A two-electron CdTe quantum dot in a magnetic field

Two electrons move in a continuous plane with ħω₀ = 5 meV of parabolic confinement and a perpendicular field of 9 T. CdTe is modelled by one band with m* = 0.096, dielectric constant 10.2 and |g*| = 1.6, taking 1 hartree = 27211.4 meV and μ_B = 0.057884 meV/T as exact. Is the ground state a singlet or a triplet?

Bounds on ε, on energies and on the fields at which levels change order are rounded outwards (lower ones down, upper ones up). Percentages come from the printed bounds.

In meV, ½ħω_c = 0.057884 × 9/0.096 = 5.42663, ħω = √(5² + 5.42663²) = 7.37891, and the effective hartree is 27211.4 × 0.096/10.2² = 25.1086. So the relative motion is p² + r²/4 + λ/r with λ = √(25.1086/7.37891) = 1.84465. If λ/r raises its lowest level of angular momentum m by ε, the energy is 7.37891(2 + m + ε) − 5.42663m, less 1.6 × 0.057884 × 9 = 0.83353 for the triplets of odd m. Only m ≥ 0 can win.

In the free state, Bazley gives ε ≥ min(λ/⟨r⟩, 2), and first order ε ≤ λ⟨r⟩/(2m + 1). The tangent 1/r ≥ 3/2a − r²/2a³ leaves an oscillator.
m | ⟨r⟩ | Bazley | a | tangent | first order
0 | √(π/2) | 1.471 | 1.8 | 1.5372 + 1(√0.3674 − 1), so 1.143 | 2.312
1 | (3/2)√(π/2) | 0.981 | 2.2 | 1.2577 + 2(√0.6535 − 1), so 0.874 | 1.156
2 | (15/8)√(π/2) | 0.784 | 2.6 | 1.0642 + 3(√0.7901 − 1), so 0.730 | 0.867

Now let f be that state times n powers of r. Rayleigh–Ritz gives upper bounds, and the inner projection λ/r ≥ λ|g⟩⟨g|r|g⟩⁻¹⟨g|, on the functions g = (free Hamiltonian − energy)f, gives lower ones.
m | at λ = 0 | simple bounds | n = 8
0 | 14.758 | [25.612, 31.818] | [26.70313, 26.70314]
1 | 15.877 | [23.115, 24.407] | [23.69770, 23.69771]
2 | 18.662 | [24.447, 25.060] | [24.79994, 24.79995]
The tangent at a = 2.9 puts m = 3 above 24.497 even with the Zeeman term, and rises by about 1.4 for each further m. So the ground state is the m = 1 triplet, with the m = 2 singlet 1.10223 to 1.10225 meV higher. The simple bounds already decide among the listed m.

The first five m have these energies at other fields, where a higher m may lie lower.
B (T) | ħω | λ | m = 0 | m = 1 | m = 2 | m = 3 | m = 4
0 | √(25 + 0²) = 5.000 | 2.241 | [19.364, 19.365] | [21.333, 21.334] | [25.010, 25.011] | [29.257, 29.258] | [33.760, 33.761]
2.25 | √(25 + 1.357²) = 5.181 | 2.201 | [19.937, 19.938] | [20.434, 20.435] | [23.114, 23.115] | [25.961, 25.962] | [29.487, 29.488]
4.5 | √(25 + 2.713²) = 5.689 | 2.101 | [21.532, 21.533] | [20.730, 20.731] | [22.688, 22.689] | [24.436, 24.437] | [27.295, 27.296]
13.5 | √(25 + 8.140²) = 9.553 | 1.621 | [33.119, 33.120] | [28.252, 28.253] | [28.948, 28.949] | [28.027, 28.028] | [29.985, 29.986]
18 | √(25 + 10.85²) = 11.95 | 1.450 | [39.974, 39.975] | [33.452, 33.453] | [33.969, 33.970] | [32.171, 32.172] | [34.140, 34.141]
27 | √(25 + 16.28²) = 17.03 | 1.214 | [53.983, 53.984] | [44.524, 44.525] | [45.014, 45.015] | [41.776, 41.777] | [44.068, 44.069]

These selected pairs of levels provably change order:
m | n | between (T) | width/upper end | time
0 and 1 | 2 | 2.90 and 3.17 | 8.5% | 0.29 s
0 and 1 | 3 | 3.07879 and 3.07936 | 0.019% | 0.22 s
0 and 1 | 4 | 3.07897 and 3.07899 | 0.00065% | 0.21 s
1 and 3 | 8 | 12.70131 and 12.70132 | 7.9×10⁻⁵% | 0.26 s